Ground state of 5 logarithmic charges on the interval (−1, 2) beside 3 fixed charges

5 classical unit charges move on the interval (−1, 2), with the pair energy −ln|x − x′|. Each also has the energy U(x) = −(3/2) ln|x + 1| − (3/2) ln|x| − 2 ln|x − 2|, from a charge 3/2 fixed at −1, a charge 3/2 fixed at 0 and a charge 2 fixed at 2. Find the lowest energy E₀, and how many charges lie on each side of 0.

Bounds, including the cost of any other n, are rounded outwards (lower ones down, upper ones up). Gaps come from the printed bounds.

With the order fixed, and the number n of charges left of 0, every term is convex, so the energy lies above its tangent plane and a stationary point is that sector's minimum. Following Stieltjes, let y = Π(x − x_i). The force on x_i from the other mobile charges is y″/(2y′), and must equal U′ = −(3/2)/(x + 1) − (3/2)/x − 2/(x − 2). So (x³ − x² − 2x)y″ + (10x² − 5x − 6)y′ vanishes at all 5 zeros of y, and is a multiple of y. The leading power fixes the factor as 70x + λ, with λ still free.

Moving 70xy to the left leaves a tridiagonal eigenvalue problem for λ:
1 ↦ −70x
x ↦ −60x² − 5x − 6
x² ↦ −48x³ − 12x² − 16x
x³ ↦ −34x⁴ − 21x³ − 30x²
x⁴ ↦ −18x⁵ − 32x⁴ − 48x³
x⁵ ↦ −45x⁵ − 70x⁴
The leading minors of λ minus this matrix, by the three-term recursion, are
λ
λ² + 5λ − 420
λ³ + 17λ² − 1320λ − 5040
λ⁴ + 38λ³ − 2403λ² − 39960λ + 498960
λ⁵ + 70λ⁴ − 2819λ³ − 144600λ² + 1374480λ + 24192000
λ⁶ + 115λ⁵ − 929λ⁴ − 319335λ³ − 2104740λ² + 136393200λ + 459950400

The last has 6 real roots. Each gives a y with a different n, as isolating its zeros in interval arithmetic shows, so every sector is covered. Σx and E use the unrounded zeros.
λ | Σx | zeros | n | E, at least
−91.794 | −2.6 | −0.895, −0.732, −0.528, −0.315, −0.129 | 5 | 15.2177
−57.662 | −0.703 | −0.871, −0.672, −0.429, −0.188, 1.456 | 4 | 6.0117
−28.404 | 0.922 | −0.839, −0.591, −0.292, 1.058, 1.586 | 3 | 0.5556
−3.288 | 2.317 | −0.794, −0.47, 0.705, 1.224, 1.652 | 2 | −1.711660
20.295 | 3.627 | −0.714, 0.433, 0.887, 1.326, 1.696 | 1 | −1.0837
45.853 | 5.047 | 0.265, 0.622, 1.021, 1.406, 1.732 | 0 | 2.6233
Each sector attains its E, so −1.711660 ≤ E₀ ≤ −1.711659, with n = 2. Any other n costs at least 0.62 more. For n = 2, y ≈ x⁵ − 2.317x⁴ − 0.1019x³ + 2.355x² − 0.2910x − 0.5312.

Cluster bounds, for comparison. Averaging over all subsets of m charges, E is 20/(m(m − 1)) times the mean energy of a subset in the weaker field tU, with t = (m − 1)/4. The same equation gives a subset's minimum. The last column is the gap per pair, relative to the unit coupling.
m | t | best positions | minimum | factor | lower bound | gap
2 | 1/4 | −0.688, 1.436 | −0.85391 | 10 | −8.540 | 68%
3 | 1/2 | −0.705, 0.78, 1.589 | −1.44769 | 10/3 | −4.826 | 31%
4 | 3/4 | −0.711, 0.544, 1.145, 1.657 | −1.55747 | 5/3 | −2.596 | 8.8%